Pairing of 50 active neutrons in the orbits above ²⁰⁸Pb: quasi-spin bounds

Above a frozen core, the model keeps six levels (g9/2, i11/2, j15/2, d5/2, s1/2, g7/2) at ε = 0, 0.8, 1.4, 1.6, 2, 2.5 MeV, with room for Ω = 5, 6, 8, 3, 1, 4 time-reversed pairs. All 50 neutrons are paired (seniority 0). With p_j pairs in level j, and S₊ = Σ S_j₊ creating a pair in any state,
H = 1.6 p₂ + 2.8 p₃ + 3.2 p₄ + 4 p₅ + 5 p₆ − G S₊S₋, G = 0.25 MeV.
Bound the lowest energy E in this sector.

Bounds are rounded outwards (lower ones down, upper ones up), and the terms that go into them to the safe side. Gaps come from the printed numbers, unless stated otherwise.

The levels are quasi-spins 5/2, 3, 4, 3/2, 1/2, 2, with S_j₊S_j₋ = p_j(Ω_j − p_j + 1). The Fermi sea p = (5, 6, 8, 3, 1, 2) gives E ≤ 55.6 − 0.25·(5·1 + 6·1 + 8·1 + 3·1 + 1·1 + 2·3) = 48.35. The total quasi-spin is ≤ 27/2, so its Casimir gives S₊S₋ ≤ 25·3 = 75 and E ≥ 55.6 − 0.25·75 = 36.85. The state φ that attains 75 fills each level to 25/27, and has energy (25/27)·65.6 − 18.75 ≤ 42.00.

Cauchy–Schwarz. Here the hole ordering S₊S₋ = S₋S₊ + 23 does better. With weights w = 0.131, 0.189, 0.297, 0.118, 0.045, 0.22 of sum 1, S₋S₊ ≤ Σ S_j₋S_j₊/w_j, so H ≥ Σ f_j(p_j) − 5.75 with convex f_j:
f₁ = −(0.25/0.131)(p + 1)(5 − p), increments −5.73, −1.91, 1.91, 5.73, 9.54
f₂ = 1.6 p − (0.25/0.189)(p + 1)(6 − p), increments −3.69, −1.05, 1.60, 4.25, 6.89, 9.54
f₃ = 2.8 p − (0.25/0.297)(p + 1)(8 − p), increments −2.25, −0.57, 1.12, 2.80, 4.48, 6.17, 7.85, 9.53
f₄ = 3.2 p − (0.25/0.118)(p + 1)(3 − p), increments 1.08, 5.32, 9.56
f₅ = 4 p − (0.25/0.045)(p + 1)(1 − p), increments 9.56
f₆ = 5 p − (0.25/0.22)(p + 1)(4 − p), increments 2.73, 5.00, 7.27, 9.55
The 25 smallest increments end at 9.55 (next: 9.56) and give p = (5, 6, 8, 2, 0, 4), so E ≥ 0 + 9.6 + 22.4 + 0.044 − 5.556 + 20 − 5.75 ≥ 40.73.

Hole pairs as bosons. The full levels have Σ 2ε_jΩ_j = 65.6, and S₊S₋ = S₋S₊ + 23. Since Ω_j − p_j ≥ S_j₋S_j₊/Ω_j, Cauchy–Schwarz shows that each of the 2 missing pairs takes away at most z, for any z > 5 with G Σ Ω_j/(z − 2ε_j) ≤ 1. At z = 9.543 that sum is 0.25·(5/9.543 + 6/7.943 + 8/6.743 + 3/6.343 + 1/5.543 + 4/4.543) < 1, so E ≥ 65.6 − 5.75 − 2·9.543 ≥ 40.76.

Two-level pieces. Write H as a sum of five pieces, each with one step of the spectrum and a share of G, so that E is at least the sum of their minima. With q pairs above level k, a piece is tridiagonal in q, for two quasi-spins that Perron–Frobenius makes maximal.
k | piece | quasi-spins | q | lowest ≥
1 | 1.6 q − 0.0375 S₊S₋ | 5/2, 11 | 20 to 22 | 29.430
2 | 1.2 q − 0.0625 S₊S₋ | 11/2, 8 | 14 to 16 | 12.762
3 | 0.4 q − 0.0275 S₊S₋ | 19/2, 4 | 6 to 8 | 0.799
4 | 0.8 q − 0.055 S₊S₋ | 11, 5/2 | 3 to 5 | −0.591
5 | 1 q − 0.0675 S₊S₋ | 23/2, 2 | 2 to 4 | −1.551
Piece 1 has diagonal (29.5625, 31.725, 34.0375) and off-diagonal −0.0375·(√210, √176). Shifted by −29.430, its pivots are 0.133, 0.0662, 0.87 > 0.
Piece 2 has diagonal (13.4875, 14.875, 16.5125) and off-diagonal −0.0625·(√330, √320). Shifted by −12.762, its pivots are 0.726, 0.336, 0.033 > 0.
Piece 3 has diagonal (1.3825, 1.425, 1.5775) and off-diagonal −0.0275·(√266, √288). Shifted by −0.799, its pivots are 0.584, 0.281, 0.0041 > 0.
Summing all five, E ≥ 40.849.

Barta. No off-diagonal element of H is positive, so E is at least the least local energy Hψ/ψ of any ψ > 0. With the amplitude Π x_j^p_j on each placement of the 25 pairs, Hψ/ψ = Σ 2ε_j p_j − G[25 + (Σ p_j/x_j)(Σ (Ω_j − p_j) x_j)]. For x = 1, 0.8323, 0.7066, 0.6646, 0.5813, 0.476, the five lowest of the 20 fillings p and the highest are
(5, 6, 6, 3, 1, 4): 60 − 0.25·(25 + 35.33795·1.4132) ≥ 41.2651
(3, 6, 8, 3, 1, 4): 65.6 − 0.25·(25 + 36.1684·2) ≥ 41.2658
(5, 6, 8, 3, 1, 2): 55.6 − 0.25·(25 + 33.96672·0.952) ≥ 41.2659
(5, 6, 8, 2, 0, 4): 58.4 − 0.25·(25 + 34.94346·1.2459) ≥ 41.2659
(5, 4, 8, 3, 1, 4): 62.4 − 0.25·(25 + 35.76542·1.6646) ≥ 41.2662
(4, 6, 8, 3, 1, 3): 60.6 − 0.25·(25 + 35.06756·1.476) ≥ 41.4100
So E ≥ 41.2651.

The projected BCS state (S₁₊ + 0.83 S₂₊ + 0.7 S₃₊ + 0.66 S₄₊ + 0.58 S₅₊ + 0.48 S₆₊)²⁵|0⟩/25! has a squared norm of about 4.35×10⁻⁵, the t²⁵ coefficient of (1 + t)⁵ (1 + 0.6889 t)⁶ (1 + 0.49 t)⁸ (1 + 0.4356 t)³ (1 + 0.3364 t) (1 + 0.2304 t)⁴. It has ⟨p⟩ ≈ 4.82, 5.69, 7.42, 2.76, 0.897, 3.41 and, from unrounded values, Σ 2ε_j⟨p_j⟩ ≤ 59.36348 and ⟨S₊S₋⟩ ≥ 72.26684, so E ≤ 59.36348 − 0.25·72.26684 ≤ 41.2968. Barta's least and greatest local energies Hψ/ψ for a converged ψ > 0 (20 components, 20 ms) give 41.2964 ≤ E ≤ 41.2965, with ⟨p⟩ ≈ 4.82, 5.69, 7.43, 2.76, 0.896, 3.40. That upper bound is a gain of 7.0535 MeV on the sea, of which this projected state misses 0.0043%.

The column G = 0.25 gives the gap from each lower bound above to 41.2965, as a share of that gain. The other two use their own gains, and retuned, unrounded bounds.
method | G = 0.0625 | G = 0.25 | G = 1 | time
Casimir | 668% | 63% | 12% | <1 ms
Cauchy–Schwarz | 3.0% | 8.0% | 4.9% | 50 ms
bosons | 50% | 7.6% | 4.9% | 0.2 s
two-level pieces | 75% | 6.3% | 0.32% | 0.1 s
Barta | 17% | 0.45% | 0.017% | 20 ms